Weighted Anderson clusters for a spin-½ Heisenberg strip with three sites, one square and three hexagons per cell

Each cell n ∈ ℤ has spins aₙ, bₙ and cₙ of length ½ (ħ = 1), and

H = Σₙ [aₙ·bₙ + 0.5 (aₙ·cₙ + cₙ·bₙ₊₁) + bₙ·cₙ₊₁ + cₙ·aₙ₊₂].

Bound the ground-state energy per cell, e, by sharing each coupling among its copies in a finite cluster, equally and then optimally.

Gaps and percentage ranges come from the printed, rounded bounds, and the ranges are rounded outwards (lower ends down, upper ends up).

If the translates of K add up to H, then e is at least K's lowest level. All bounds are verified and rounded outwards. On the consecutive sites b₁, c₁, a₂, b₂, c₂, a₃ (written b₁…a₃), equal shares give

K = a₂·b₂ + (1/2) (a₂·c₂ + c₁·b₂) + b₁·c₂ + c₁·a₃.

The sectors of K begin at −2.3033 for total spin 0 (5 multiplets), −1.532 for 1 (9), −0.411 for 2 (5) and 1 for 3 (1). The lowest is a root of 16λ⁴ + 40λ³ − 18λ − 3. So e ≥ −2.304.

On c₁…c₃, equal shares give

K = (1/2) (a₂·b₂ + a₃·b₃) + (1/4) (a₂·c₂ + a₃·c₃ + c₁·b₂ + c₂·b₃) + b₂·c₃ + c₁·a₃.

The sectors of K begin at −1.8853 for total spin ½ (14 multiplets), −1.542 for 3/2 (14), −0.425 for 5/2 (6) and 1 for 7/2 (1). So e ≥ −1.886.

The lowest multiplet has ⟨a₂·c₂⟩ = −0.48 and ⟨a₃·c₃⟩ = −0.13; ⟨c₁·b₂⟩ = −0.13 and ⟨c₂·b₃⟩ = −0.48. To first order, moving part of a positive coupling to a copy with a higher mean raises the level. Optimizing and rounding gives

K = 0.5 a₂·b₂ + 0.5 a₃·b₃ + 0.5 a₃·c₃ + 0.5 c₁·b₂ + b₂·c₃ + c₁·a₃.

The sectors of K begin at −1.7453 for total spin ½, −1.7453 for 3/2, −0.661 for 5/2 and 1 for 7/2. So e ≥ −1.746. These shares leave c₂ out altogether.

Matrix-product states of bond dimension χ give e ≤ −1.200 (χ = 2), −1.345 (χ = 4), −1.448 (χ = 8), −1.463 (χ = 16), −1.470 (χ = 32) and −1.472 (χ = 48). For 11 of the 23 clusters tried, picked by their results, the table has the lower bound with equal shares, that level's total spin, and the bound with optimized shares. A gap is the distance to −1.472 as a fraction of |e| ≈ 1.472.

cluster | spins | states | equal shares | total spin | gap | optimized | gap | time
b₁…a₃ | 6 | 64 | −2.304 | 0 | 57% | −2.304 | 57% | 0.01 s
c₁…c₃ | 7 | 128 | −1.886 | ½ | 28% | −1.746 | 19% | 0.04 s
b₁…c₃ | 8 | 256 | −1.787 | 1 | 21% | −1.746 | 19% | 0.06 s
b₁…a₄ | 9 | 512 | −1.636 | 3/2 | 11% | −1.633 | 11% | 0.1 s
a₁…a₄ | 10 | 1024 | −1.668 | 1 | 13% | −1.622 | 10% | 0.3 s
b₁…b₄ | 10 | 1024 | −1.668 | 1 | 13% | −1.622 | 10% | 0.3 s
c₁…c₄ | 10 | 1024 | −1.791 | 0 | 22% | −1.732 | 18% | 0.4 s
a₁…b₄ | 11 | 2048 | −1.670 | ½ | 13% | −1.602 | 8.8% | 0.3 s
a₁…c₄ | 12 | 4096 | −1.722 | 0 | 17% | −1.579 | 7.3% | 0.9 s
a₁…a₅ | 13 | 8192 | −1.647 | ½ | 12% | −1.570 | 6.7% | 1 s
b₁…c₅ | 14 | 16384 | −1.610 | 1 | 9.4% | −1.544 | 4.9% | 4 s

So −1.544 ≤ e ≤ −1.472. The lower bound comes from the row b₁…c₅, whose shares are listed below. Optimized, a₁…b₄ already beats the −1.610 of 14 spins with equal shares. On a₁…b₄ optimizing gains 0.068. With the rest kept equal, reweighting aₙ·bₙ, bₙ·cₙ₊₁ and cₙ·aₙ₊₂ alone recovers 48% of the unrounded gain; aₙ·cₙ and cₙ·bₙ₊₁ alone, 7% (separate gains need not add up).

On b₁…c₅, the rounded shares below, listed from left to right, prove e ≥ −1.544. At the optimum, some state of the lowest level gives all copies of a term one mean. The means are uncertified.

term | copies' means at equal shares | new shares | common mean at the optimum | trial state
aₙ·bₙ | −0.57, −0.27, −0.33, −0.45 | 0.21, 0.21, 0.39, 0.19 | −0.454 | −0.439
aₙ·cₙ | −0.18, −0.17, −0.24, −0.22 | 0.1, 0.27, 0.06, 0.07 | −0.235 | −0.240
cₙ·bₙ₊₁ | −0.19, −0.19, −0.21, −0.27 | 0.07, 0.11, 0.32, 0 | −0.227 | −0.240
bₙ·cₙ₊₁ | −0.46, −0.33, −0.56, −0.57 | 0.17, 0.54, 0.08, 0.21 | −0.430 | −0.397
cₙ·aₙ₊₂ | −0.63, −0.45, −0.46 | 0.13, 0.34, 0.53 | −0.429 | −0.397

The classical energy is −1, so fluctuations deepen it by 47.2 to 54.4%. Linear spin-wave theory gives −1.4220, above [−1.544, −1.472].

With coupling J on aₙ·bₙ, bₙ·cₙ₊₁ and cₙ·aₙ₊₂, the cluster c₁…c₃ has these rounded best shares. The upper bounds use χ ≤ 16.

J | equal-share bound | shares of aₙ·bₙ | aₙ·cₙ | cₙ·bₙ₊₁ | e ≥ | e ≤
0.25 | −0.772 | 0.125, 0.125 | 0.24, 0.26 | 0.26, 0.24 | −0.772 | −0.641
0.5 | −1.111 | 0.25, 0.25 | 0, 0.5 | 0.5, 0 | −1.056 | −0.882
1.5 | −2.683 | 0.75, 0.75 | 0, 0.5 | 0.5, 0 | −2.515 | −2.086
2 | −3.486 | 1, 1 | 0, 0.5 | 0.5, 0 | −3.304 | −2.722